Extinction rate of a population with double branching and gap filling

Each site of an infinite chain is empty (0) or holds a particle (1). Strings of adjacent sites change as follows:
1 → 0 at rate 1
010 → 111 at rate 1
101 → 111 at rate 0.75
Bound the gap α above the empty state: the supremum of the rates at which the mean particle number decays exponentially from every finite start.

Bounds are rounded outwards (lower ones down, upper ones up). The percentage width comes from the printed bounds.

Let [w] count the occurrences of a pattern w, with * for any site, and let a prime denote the expected rate of change. Empty sites can be eliminated, as in [10] = [1] − [11]. Then
[1]′ = [1] − 4[11] + 0.75[1*1] + 1.25[111]
[11]′ = 2[1] − 6[11] + 3.5[1*1] − 1.5[111] − [1*11] − [11*1] + 2[1111]
[111]′ = [1] − 2[11] + 2.75[1*1] − 4.75[111] + 0.75[1*11] + 0.75[11*1] − 1.5[1111] − 2[11*11] + 2[11111]

Lower bounds. These equations need not close. It is enough to find a combination F, at least a multiple of the particle number, with F′ ≤ −γF in every finite configuration; then α ≥ γ.
- F = [1] has F′ = [1] − 4[11] + 0.75[1*1] + 1.25[111]. On the configurations 1, 11, 101, 111, 1001, 1011, 1101, 1111, −F′/F is −1.00, 1.00, −1.38, 1.00, −1.00, 0.08, 0.08, 1.00. In general −F′ + 1.75F = 2.75[11] + 0.75[001] + 2[011] ≥ 0, which does not show decay.
- F = 2[1] − [11] = [1] + [01] has F′ = −2[11] − 2[1*1] + 4[111] + [1*11] + [11*1] − 2[1111]. On the configurations 1, 11, 101, 111, 1001, 1011, 1101, 1111, −F′/F is 0, 0.67, 0.50, 0.50, 0, 0.60, 0.60, 0.40. In general −F′ = [011] + [101] + [0011] + [0101] ≥ 0, which does not show decay.
- F = 50[1] − 38[11] + 11[111] = 23[1] + 16[01] + 11[010] has F′ = −15[1] + 6[11] − 65.25[1*1] + 67.25[111] + 46.25[1*11] + 46.25[11*1] − 92.5[1111] − 22[11*11] + 22[11111]. On the configurations 1, 11, 101, 111, 1001, 1011, 1101, 1111, −F′/F is 0.30, 0.39, 0.95, 0.36, 0.30, 0.52, 0.52, 0.35. In general −F′ − 0.3F = 0.1[11] + 0.05[101] + 5.3[0011] + 24.25[0101] + 18.95[1010] + 22[01010] ≥ 0, so α ≥ 0.3.

Upper bounds. Ending the process once its particles span more than 3 sites only speeds the decay. The shapes 1, 11, 101, 111 then have the generator G = [[−2,0,0,1], [2,−2,0,0], [2,0,−4.75,0.75], [0,2,1,−3]]. The vector f = (21, 29, 15, 30) has −Gf = (12, 16, 6.75, 17) ≤ 0.572f, so α ≤ 0.572. Widths 2, 4, 6, 9, 12 with f optimized give 2.00, 0.445, 0.4077, 0.40113, 0.400677 (the last in 4 s).

An F with F′ ≥ −γF likewise gives α ≤ γ. Linear programs over the patterns up to each length, verified in integers, give:
length | α ≥ | α ≤ | seconds
1 | fails (≈ −1.8) | 1.00 | 0.2
2 | none | 0.712 | 0.2
3 | 0.301 | 0.534 | 0.2
4 | 0.380 | 0.456 | 0.2
5 | 0.3980 | 0.421 | 0.4
6 | 0.40013 | 0.4071 | 0.7
8 | 0.400620 | 0.40156 | 12

So 0.400620 ≤ α ≤ 0.400677, a width of 0.014% of the upper bound. Of the lengths tried, 3 is the first to prove exponential extinction.